Blume–Emery–Griffiths model on the centred rectangular lattice, with J₁, J₂, J₃, K₁, h and D

The infinite centred rectangular lattice consists of the integer points (x, y) with x + y even, with metric R² = x² + 2y². Each site has a spin S = 0 or ±1, and H = Σ J SᵢSⱼ + Σ K Sᵢ²Sⱼ² + Σ D Sᵢ² − Σ h Sᵢ, counting each pair once, with couplings labelled by symmetry class.

class | R² | example | pairs per site
1 | 3 | (0,0) to (1,1) | 2
2 | 4 | (0,0) to (2,0) | 1
3 | 8 | (0,0) to (0,2) | 1

Bound the ground-state energy per site, E₀, for (J₁, J₂, J₃, K₁, h, D) = (4, −3, 2, 1, 24, 7), (10, −6, 4, 10, 23, 19), (12, 13, 3, 10, 12, 1), (3, 3, 2, 2, 30, 2), (8, 1, 3, 3, 12, 1), (6, 4, 2, −1, 14, 9) and (10, 4, −5, 5, 14, 6).

With spatial averages M = ⟨S⟩, Q = ⟨S²⟩, C = ⟨SᵢSⱼ⟩ and X = ⟨Sᵢ²Sⱼ²⟩, the energy per site is E = 2J₁C₁ + J₂C₂ + J₃C₃ + 2K₁X₁ − hM + DQ. An inequality that holds in every state of a small cluster can be averaged over all the cluster's symmetry images. That makes it a linear constraint on these moments in any configuration, periodic or not. Below, a, b, c, … are the values on a cluster's sites, in order, and brackets give the classes of their pairs. Each step adds a constraint that the last optimum violates, and minimizes E again. The steps were picked from a wider search, with the final certificate known.

For (4, −3, 2, 1, 24, 7), E = −24M + 7Q + 8C₁ − 3C₂ + 2C₃ + 2X₁. Term by term, E ≥ −37 at the moments (M, Q, C₁, C₂, C₃, X₁) = (1, 0, −1, 1, −1, 0).
On the site a (0,0), the integer N = a has ⟨N⟩ = M and ⟨N²⟩ = Q, so N(N−1) ≥ 0 gives L₁ = −M + Q ≥ 0. It was −1 at the last optimum; now linear programming gives E ≥ −30 at (1, 1, −1, 1, −1, 0).
On (0,0), (1,1) [in class 1], (a+b−1)(a+b−2) ≥ 0 gives L₂ = 1 − 3M + Q + C₁ ≥ 0. It was −2; now E ≥ −14 at (1, 1, 1, 1, −1, 0).
On (0,0), (0,2) [in class 3], (a+b−1)(a+b−2) ≥ 0 gives L₃ = 1 − 3M + Q + C₃ ≥ 0. It was −2, but (1/3, 1, −1, 1, −1, 0) still reaches −14.
On the sites of L₂, (a+b)(a+b−1) ≥ 0 gives L₄ = −M + Q + C₁ ≥ 0. It was −1/3; now E ≥ −13 at (1/2, 1, −1/2, 1, −1/2, 0).
On the sites of L₂, −a² − b² + a²b² ≥ −1 in all 3² states, so L₅ = 1 − 2Q + X₁ ≥ 0. It was −1; now E ≥ −23/2 at (1/2, 1/2, 0, 1, 0, 0).
On (0,0), (2,0) [in class 2], (a−b)(a−b−1) ≥ 0 gives L₆ = Q − C₂ ≥ 0. It was −1/2; now E ≥ −11 at (1/2, 1, −1/2, 1, −1/2, 1).
On the sites of L₃, −a − b + ab ≥ −1 in all 3² states, so L₇ = 1 − 2M + C₃ ≥ 0. It was −1/2; now E ≥ −10 at (1/2, 1/2, 0, 1/2, 0, 0).
On the triangle a (0,0), b (1,1), c (0,2) [ab, bc in class 1; ac in 3], (a+b+c−1)(a+b+c−2) ≥ 0 gives L₈ = 2 − 9M + 3Q + 4C₁ + 2C₃ ≥ 0. It was −1; now E ≥ −28/3 at (2/3, 2/3, 1/3, 2/3, 1/3, 1/3).
The certificate is E + 28/3 = (2/3)L₁ + (16/3)L₂ + 2L₅ + 3L₆ + (2/3)L₇ + (2/3)L₈, in which no term is negative. From above, a search of periodic cells suggests S = 0 where y ≡ 0 mod 3; otherwise S = +1 (3-site cell). Per cell SᵢSⱼ sums to 2 over 6, 2 over 3 and 1 over 3 pairs, which matches the optimum, so E₀ = −28/3.
Relative to the ordering energy (a uniformly random configuration’s energy minus this one’s), 50/9 + 28/3 = 134/9, the gap went 186%, 139%, 31%, 31%, 25%, 15%, 11%, 4.5%, 0, and dropping one constraint reopens it to 18% (L₂), 12% (L₅), 7.8% (L₆) or 4.5% (L₈). Dropping just L₁ or L₇ costs nothing. For general couplings the multipliers are (7J₂ + 2J₃ + 28K₁ + 7D − 8J₁ − h)/6 on L₁, (2h − 2J₁ − 2J₂ − 4J₃ − 8K₁ − 2D)/3 on L₂, 2K₁ on L₅, −J₂ on L₆, (J₃ + h − 4J₁ − J₂ − 4K₁ − D)/3 on L₇ and (4J₁ + J₂ + 2J₃ + 4K₁ − h + D)/6 on L₈. Varying J₂ alone, the proof holds for −25/7 ≤ J₂ ≤ −1. Above −1 the structure is beaten by S = +1 where x ≡ 0 mod 2; otherwise S = 0 (2-site cell), with moments (1/2, 1/2, 0, 1/2, 1/2, 0).

For (10, −6, 4, 10, 23, 19), E = −23M + 19Q + 20C₁ − 6C₂ + 4C₃ + 20X₁. With L₁ to L₈, E ≥ −36/5 at (−1/10, 1/2, −3/5, 1/2, −1, 0).
On the sites of L₃, (a+b)(a+b−1) ≥ 0 gives L₉ = −M + Q + C₃ ≥ 0. It was −2/5; now E ≥ −6 at (−1/2, 1/2, −1, 1/2, −1, 0).
On the sites of L₂, ab + a²b² ≥ 0 in all 3² states, so L₁₀ = C₁ + X₁ ≥ 0. It was −1; now E ≥ −10/3 at (1/3, 1/3, 0, 1/3, 0, 0).
The certificate is E + 10/3 = (22/3)L₁ + 6L₆ + (5/3)L₈ + (2/3)L₉ + (40/3)L₁₀ + (20/3)X₁. Take S = +1 where y ≡ 0 mod 3; otherwise S = 0 (3-site cell). Per cell SᵢSⱼ sums to 0 over 6, 1 over 3 and 0 over 3 pairs, which matches the optimum, so E₀ = −10/3.
Relative to the ordering energy, 194/9 + 10/3 = 224/9, the gap went 16%, 11%, 0, and dropping one constraint reopens it to 16% (L₆), 6.7% (L₈), 2.7% (L₉) or 11% (L₁₀). Dropping just L₁ costs nothing. As C₃ = −L₁ + L₉, any configuration within ε of E₀ has −(3/22)ε ≤ C₃ ≤ (3/2)ε.

For (12, 13, 3, 10, 12, 1), E = −12M + Q + 24C₁ + 13C₂ + 3C₃ + 20X₁. With L₁ to L₁₀, E ≥ −53/3 at (−1/9, 1, −1, −1, −1, 1).
On the rhombus a (1,−1), b (0,0), c (2,0), d (1,1) [ab, ac, bd, cd in 1; bc in 2; ad in 3], N = a+b+c+d has ⟨N⟩ = 4M and ⟨N²⟩ = 4Q + 8C₁ + 2C₂ + 2C₃, so N(N−1) ≥ 0 gives L₁₁ = −2M + 2Q + 4C₁ + C₂ + C₃ ≥ 0. It was −34/9; now E ≥ −31/2 at (1/2, 1/2, 0, −1, 1, 0).
On the sites of L₆, (a+b)(a+b−1) ≥ 0 gives L₁₂ = −M + Q + C₂ ≥ 0. It was −1; now E ≥ −19/2 at (−1/2, 1/2, 0, −1, −1, 0).
On the sites of L₆, (a+b)(a+b+1) ≥ 0 gives L₁₃ = M + Q + C₂ ≥ 0. It was −1; now E ≥ −15/2 at (0, 1/2, 0, −1/2, −1/2, 0).
The certificate is E + 15/2 = (15/2)L₅ + 12L₁₀ + 3L₁₁ + 8L₁₂ + 2L₁₃ + (1/2)X₁. Take S = −1 at (0,0); S = +1 at (0,2); otherwise S = 0, with periods (2,2), (2,−2) (4-site cell). Per cell SᵢSⱼ sums to 0 over 8, −2 over 4 and −2 over 4 pairs, which matches the optimum, so E₀ = −15/2.
Relative to the ordering energy, 86/9 + 15/2 = 307/18, the gap went 60%, 47%, 12%, 0, and dropping one constraint reopens it to 44% (L₅), 26% (L₁₀), 59% (L₁₁), 47% (L₁₂) or 12% (L₁₃). The simpler choice of S = −1 where x ≡ 0 mod 3; S = +1 for 1; otherwise S = 0 (3-site cell) has moments (0, 2/3, −1/3, −1/3, 2/3, 1/3), so the certificate's nonzero terms are L₁₁ = 1/3, L₁₂ = 1/3, L₁₃ = 1/3 and X₁ = 1/3, and it lies 3·(1/3) + 8·(1/3) + 2·(1/3) + (1/2)·(1/3) = 9/2 above the lower bound.

For (3, 3, 2, 2, 30, 2), E = −30M + 2Q + 6C₁ + 3C₂ + 2C₃ + 4X₁. With L₁ to L₁₃, E ≥ −16 at (1, 1, 1, 0, 1, 1).
On the sites of L₆, (a+b−1)(a+b−2) ≥ 0 gives L₁₄ = 1 − 3M + Q + C₂ ≥ 0. It was −1; now E ≥ −41/3 at (2/3, 2/3, 1/3, 1/3, 1/3, 1/3).
On the sites of L₁₁, N = a+b+c+d has ⟨N⟩ = 4M and ⟨N²⟩ = 4Q + 8C₁ + 2C₂ + 2C₃, so (N−2)(N−3) ≥ 0 gives L₁₅ = 3 − 10M + 2Q + 4C₁ + C₂ + C₃ ≥ 0. It was −1/3; now E ≥ −27/2 at (3/4, 3/4, 1/2, 1/2, 1/2, 1/2).
The certificate is E + 27/2 = (5/2)L₁ + 4L₂ + 4L₅ + (3/2)L₇ + (5/2)L₁₄ + (1/2)L₁₅. Take S = 0 at (0,0); otherwise S = +1, with periods (2,2), (2,−2) (4-site cell). Per cell SᵢSⱼ sums to 4 over 8, 2 over 4 and 2 over 4 pairs, which matches the optimum, so E₀ = −27/2.
Relative to the ordering energy, 28/9 + 27/2 = 299/18, the gap went 15%, 1.0%, 0, and dropping one constraint reopens it to 0.75% (L₁), 6.0% (L₂), 22% (L₅), 15% (L₁₄) or 1.0% (L₁₅). Dropping just L₇ costs nothing. For general couplings the multipliers are (4J₁ + 2J₂ + 6J₃ + 28K₁ − 3h + 7D)/4 on L₁, h − 2J₁ − 2J₂ − 2J₃ − 4K₁ − D on L₂, 2K₁ on L₅, (2J₃ + h − 4J₁ − 2J₂ − 4K₁ − D)/4 on L₇, (2J₂ + h − 4J₁ − 2J₃ − 4K₁ − D)/4 on L₁₄ and (4J₁ + 2J₂ + 2J₃ + 4K₁ − h + D)/4 on L₁₅. Varying h alone, the proof holds for 26 ≤ h ≤ 32. Above 32 the structure is beaten by S = +1 everywhere, with moments (1, 1, 1, 1, 1, 1).

For (8, 1, 3, 3, 12, 1), E = −12M + Q + 16C₁ + C₂ + 3C₃ + 6X₁. With L₁ to L₁₅, E ≥ −59/10 at (3/10, 7/10, −2/5, 7/10, 1/10, 2/5).
On the sites of L₈, −a − 2b − c + 2b² + 2ab + ac + 2bc ≥ −1 in all 3³ states, so L₁₆ = 1 − 4M + 2Q + 4C₁ + C₃ ≥ 0. It was −3/10; now E ≥ −43/8 at (3/8, 5/8, −1/4, 1/4, 1/4, 1/4).
On the sites of L₈, −2a − 3b − 2c + b² + 3ab + 2ac + 3bc + a²b² + b²c² ≥ −2 in all 3³ states, so L₁₇ = 2 − 7M + Q + 6C₁ + 2C₃ + 2X₁ ≥ 0. It was −1/2; now E ≥ −21/4 at (1/4, 3/4, −1/2, 1/2, 1/2, 1/2).
The certificate is E + 21/4 = (9/4)L₄ + (13/4)L₅ + (9/4)L₁₀ + L₁₁ + (3/2)L₁₆ + (1/4)L₁₇. Take S = −1 at (0,0); S = 0 at (0,2); otherwise S = +1, with periods (2,2), (2,−2) (4-site cell). Per cell SᵢSⱼ sums to −4 over 8, 2 over 4 and 2 over 4 pairs, which matches the optimum, so E₀ = −21/4.
Relative to the ordering energy, 10/3 + 21/4 = 103/12, the gap went 7.6%, 1.5%, 0, and dropping one constraint reopens it to 2.9% (L₄), 13% (L₅), 5.2% (L₁₀), 20% (L₁₁), 2.9% (L₁₆) or 1.5% (L₁₇). For general couplings the multipliers are (10J₂ + 4K₁ + 5h + D − 4J₁ − 14J₃)/4 on L₄, (4J₁ + 2J₂ − 6J₃ − 4K₁ + h − 3D)/4 on L₅, (4J₁ − 6J₂ + 2J₃ + 4K₁ − 3h + D)/4 on L₁₀, J₂ on L₁₁, (4J₁ − 4J₂ − 4K₁ − h − D)/2 on L₁₆ and (2J₂ + 2J₃ + 4K₁ + h + D − 4J₁)/4 on L₁₇. Varying D alone, the proof holds for 0 ≤ D ≤ 4. Below 0 the structure is beaten by S = −1 where x ≡ 0 mod 2; otherwise S = +1 (2-site cell), with moments (0, 1, −1, 1, 1, 1).

For (6, 4, 2, −1, 14, 9), E = −14M + 9Q + 12C₁ + 4C₂ + 2C₃ − 2X₁. With L₁ to L₁₇, E ≥ −101/24 at (3/8, 17/24, −1/3, −1/3, 1, 1).
On (0,0), (2,0), (1,1) [ac, bc in 1; ab in 2], (a+b+c)(a+b+c−1) ≥ 0 gives L₁₈ = −3M + 3Q + 4C₁ + 2C₂ ≥ 0. It was −1; now E ≥ −11/3 at (1/3, 1/3, 0, 0, 0, 1).
On the sites of L₂, −a − b + a² + b² + ab − a²b² ≥ 0 in all 3² states, so L₁₉ = −2M + 2Q + C₁ − X₁ ≥ 0. It was −1; now E ≥ −153/56 at (3/8, 53/56, −1/7, −4/7, 0, 1).
On the sites of L₆, −a − b + ab ≥ −1 in all 3² states, so L₂₀ = 1 − 2M + C₂ ≥ 0. It was −9/28; now E ≥ −19/8 at (3/8, 7/8, −1/4, −1/4, 1/4, 3/4).
On the rhombus a (1,−1), b (0,0), c (2,0), d (1,1), add these lines, whose means follow the arrows:
  −3(a + d) − 4(b + c) → −14M
  2(b² + c²) + a² + d² → 6Q
  3(ab + ac + bd + cd) → 12C₁
  4bc → 4C₂
  2ad → 2C₃
Over 3⁴ states the least sum is −2, so L₂₁ = 1 − 7M + 3Q + 6C₁ + 2C₂ + C₃ ≥ 0. It was −3/4; now E ≥ −7/4 at (1/4, 3/4, 0, −1/2, −1/2, 1).
On the sites of L₂₁, add:
  −2(a + b + c + d) → −8M
  2(a² + b² + c² + d²) → 8Q
  2(ab + ac + bd + cd) → 8C₁
  2bc → 2C₂
  2ad → 2C₃
  −(a²b² + a²c² + b²d² + c²d²) → −4X₁
Over 3⁴ states the least sum is 0, so L₂₂ = −4M + 4Q + 4C₁ + C₂ + C₃ − 2X₁ ≥ 0. It was −1; now E ≥ −5/4 at (1/4, 1/4, 0, 0, 0, 0).
The certificate is E + 5/4 = (9/28)L₁₂ + (3/14)L₁₈ + (9/14)L₁₉ + (5/4)L₂₁ + (3/4)L₂₂ + (1/7)X₁. Take S = +1 at (0,0); otherwise S = 0, with periods (2,2), (2,−2) (4-site cell). Per cell SᵢSⱼ sums to 0 over 8, 0 over 4 and 0 over 4 pairs, which matches the optimum, so E₀ = −5/4.
Relative to the ordering energy, 46/9 + 5/4 = 229/36, the gap went 47%, 38%, 23%, 18%, 7.9%, 0, and dropping one constraint reopens it to 1.3% (L₁₂), 2.6% (L₁₈), 3.9% (L₁₉), 9.8% (L₂₁) or 7.9% (L₂₂). The simpler choice of S = −1 where x ≡ 0 mod 3; otherwise S = +1 (3-site cell) has moments (1/3, 1, −1/3, −1/3, 1, 1), so the certificate's nonzero terms are L₁₂ = 1/3 and X₁ = 1, and it lies (9/28)·(1/3) + (1/7)·1 = 1/4 above the lower bound.

For (10, 4, −5, 5, 14, 6), E = −14M + 6Q + 20C₁ + 4C₂ − 5C₃ + 10X₁. With L₁ to L₂₂, E ≥ −9 at (1/2, 1/2, 0, 0, 1, 0).
On the sites of L₃, (a−b)(a−b−1) ≥ 0 gives L₂₃ = Q − C₃ ≥ 0. It was −1/2; now E ≥ −32/5 at (1/5, 4/5, −3/5, 2/5, 4/5, 3/5).
On the sites of L₁₈, −2a − 2b − 3c + c² + 2ab + 3ac + 3bc + a²c² + b²c² ≥ −2 in all 3³ states, so L₂₄ = 2 − 7M + Q + 6C₁ + 2C₂ + 2X₁ ≥ 0. It was −1/5; now E ≥ −37/6 at (1/6, 5/6, −2/3, 1/2, 5/6, 2/3).
On the parallelogram a (0,0), b (2,0), c (−1,1), d (1,1), add:
  −(b + c) − 2(a + d) → −6M
  a² + d² → 2Q
  3ad + 2(ac + bd) → 7C₁
  ab + cd → 2C₂
  a²d² → X₁
Over 3⁴ states the least sum is −2, so L₂₅ = 2 − 6M + 2Q + 7C₁ + 2C₂ + X₁ ≥ 0. It was −1/3; now E ≥ −23/4 at (1/4, 3/4, −1/2, 1/2, 3/4, 1/2).
The certificate is E + 23/4 = (5/4)L₄ + (7/4)L₅ + (11/2)L₁₀ + 5L₂₃ + (3/4)L₂₄ + (5/4)L₂₅. Take S = −1 where x ≡ 0 mod 4; S = 0 for 2; otherwise S = +1 (4-site cell). Per cell SᵢSⱼ sums to −4 over 8, 2 over 4 and 3 over 4 pairs, which matches the optimum, so E₀ = −23/4.
Relative to the ordering energy, 76/9 + 23/4 = 511/36, the gap went 23%, 4.6%, 2.9%, 0, and dropping one constraint reopens it to 4.1% (L₅), 14% (L₁₀), 14% (L₂₃), 1.8% (L₂₄) or 2.9% (L₂₅). Dropping just L₄ costs nothing. As X₁ = 1/2 − (1/2)L₄ − (1/2)L₅ + L₁₀ + (1/2)L₂₄ − (1/2)L₂₅, any configuration within ε of E₀ has 1/2 − (2/5)ε ≤ X₁ ≤ 1/2 + (2/3)ε.

The searches whose results were kept took 0.6 s.